A bulk exciton with Rashba coupling in both bands

In effective atomic units, H = ½p² + ½(σ_xp_y − σ_yp_x) − 0.2(τ_xp_y − τ_yp_x) − 1/r describes the relative motion at zero total momentum, with Pauli matrices σ and τ for the two carriers and no exchange. Enclose E, the lowest level with J_z = L_z + (σ_z + τ_z)/2 = 2 and even parity in z, in the 3D continuum.

Bounds are rounded outwards (lower ones down, upper ones up), and each ε up to which W ≥ 0 is proved is rounded down. Gaps and percentages come from the printed numbers.

Without the attraction, H₀ has the lowest band ½p² − √((0.7p_y)² + (0.7p_x)²). Its minimum is at |p| = 0.7, where the energy is E₀ = −0.7²/2 = −0.245.

Absorbing the coupling into a matrix gauge field costs at most (0.49 + 0.49)/2, so the diamagnetic inequality gives E ≥ −0.5 − 0.49 = −0.99. Giving 0.205p² to the attraction puts its lowest level in this sector, n = 2, at −0.125/0.41. Then the band of H₀ − 0.205p² starts at −0.7²/1.18 = −49/118. Together, E ≥ −0.7202. From above, the trial function r e^(−λr) with nℓ, m, spin = 2p, 1, ↑↑ has ⟨H⟩ = 0.5λ² − 0.5λ, and λ = 0.5 gives E ≤ −0.125.

To prove E ≥ ε, show that H − ε has no negative eigenvalue. For a share t of the kinetic energy, write H − ε = [t(p² + λ²)/2 − 1/r] + W. The bracket is diagonal in the Sturmians, which are Coulomb functions with the common exponent λ and ⟨1/r⟩ = 1. Its entries are tλn − 1, with n = radial nodes + ℓ + 1, so only the first few are negative. If W ≥ 0, then W ≥ WP(PWP)⁻¹PW for any projector P (Aronszajn), and with P on a few Sturmians that leaves a finite matrix. For one function φ, with w = ⟨s, Wφ⟩ on each Sturmian s, the determinant changes sign, so that one negative eigenvalue is lifted, if ⟨φ, Wφ⟩ + Σw²/(tλn − 1) < 0. Sturmians left out of a table have w = 0.

Take t = 0.36, λ = 1.1 and ε = −0.61. Then the band of H₀ − 0.18p² starts at −0.7²/1.28 = −49/128. That is at least ε + tλ²/2 = −0.3922, so W ≥ 0. For the single Sturmian φ with nℓ, m, spin = 2p, 1, ↑↑,
  Wφ = [1.408/r + 0.005 + ½(σ_xp_y − σ_yp_x) − 0.2(τ_xp_y − τ_yp_x)]φ.
The table has each operator's element between s and φ at λ = 1. By scaling, w is their sum with the weights 0.005/1.1 ≈ 0.0045455, 0.5 and −0.2, plus 1.408 for s = φ.
s (nℓ, m, spin) | overlap | σ_xp_y − σ_yp_x | τ_xp_y − τ_yp_x | w | tλn − 1 | w²/(tλn − 1)
2p, 1, ↑↑ | 2 | 0 | 0 | 1.417 | −0.208 | −9.653
3p, 1, ↑↑ | −1 | 0 | 0 | −0.004546 | 0.188 | 1.1e-4
3d, 2, ↑↓ | 0 | 0 | −2 | 0.4000 | 0.188 | 0.8511
3d, 2, ↓↑ | 0 | −2 | 0 | −1.000 | 0.188 | 5.319
The last column and ⟨φ, Wφ⟩ = 1.417 add up to −2.1 < 0. That lifts the bracket's only negative entry, so E ≥ −0.61.

Now P takes all Sturmians with n ≤ N. The upper bound is Rayleigh–Ritz's in the same shells, with its own λ, and both are checked in interval arithmetic.
N | functions | λ | t | lower | upper | gap/binding | seconds, given λ
2 | 1 | 1.1 | 0.36 | −0.61 | −0.12 | 2.0 | 0.008
3 | 4 | 1 | 0.33 | −0.535 | −0.37 | 0.67 | 0.008
4 | 9 | 1 | 0.303 | −0.505 | −0.470 | 0.14 | 0.009
6 | 25 | 1 | 0.29 | −0.4908 | −0.4881 | 0.011 | 0.01
8 | 49 | 1 | 0.289 | −0.489700 | −0.489539 | 6.6e-4 | 0.02
11 | 100 | 1 | 0.289 | −0.48963779 | −0.4896357 | 8.5e-6 | 0.03
15 | 196 | 1 | 0.28 | −0.4896370955 | −0.4896370910 | 1.8e-8 | 0.04
The binding energy obeys 0.2446370910 ≤ E₀ − E ≤ 0.2446370955, and relative gaps use its lower end. The earlier lower bounds fall short of the best upper one by 205% (diamagnetic inequality), 94% (shared kinetic energy) and 49% (one-function projection).

Perturbation theory from −1/8 adds −0.58 (ℓ = 2) at second order. Its total, −0.705, is below the best lower bound by 88% of the binding energy.

Keeping only the lowest angular momenta, at N = 8 and the same λ, with t searched afresh:
max ℓ | its weight in ψ at N = 15 (uncertified) | lower | upper
1 | 0.3292 | −0.60 | −0.12
2 | 0.4425 | −0.531 | −0.38
3 | 0.1910 | −0.502 | −0.478
4 | 0.0269 | −0.4933 | −0.4857
5 | 0.0084 | −0.49033 | −0.48886

At N = 8 and λ = 1, a small t leaves more Sturmians with tλn < 1, and a large t makes W ≥ 0 fail sooner:
t | 1/(tλ) | W ≥ 0 is proved up to ε = | lower
0.03 | 33.3 | −0.2676 | none found
0.07 | 14.3 | −0.2985 | none found
0.2 | 5.00 | −0.4063 | −0.48997
0.289 | 3.46 | −0.4891 | −0.489700
0.57 | 1.75 | −0.8548 | −0.855

The best Ritz function's moments (uncertified), with the first trial's in brackets, are ⟨1/r⟩ ≈ 0.354 (0.250), ⟨r⟩ ≈ 3.39 (5.00), ⟨σ_xp_y − σ_yp_x⟩ ≈ −0.901 (0), ⟨τ_xp_y − τ_yp_x⟩ ≈ 0.872 (0), ⟨σ_z⟩ ≈ 0.122 (1.00) and ⟨σ·τ⟩ ≈ −0.871 (1.00).

Other levels, bounded the same way:
sector | level | lower | upper | level − E ≥ | ≤
J_z = 0, even mirror parity, even in z | 1 | −0.58370 | −0.58369 | −0.09407 | −0.09405
J_z = 0, odd mirror parity, even in z | 1 | −0.88872 | −0.88871 | −0.39909 | −0.39907
J_z = 1, even in z | 1 | −0.78888 | −0.78887 | −0.29925 | −0.29923

Varying a factor on the coupling:
factor | E₀ | binding at least | at most
0.3 | −0.02205 | 0.14795 | 0.14796
0.7 | −0.1201 | 0.20307 | 0.20308
1 | −0.245 | 0.24463 | 0.24464
1.4 | −0.4802 | 0.29645 | 0.29646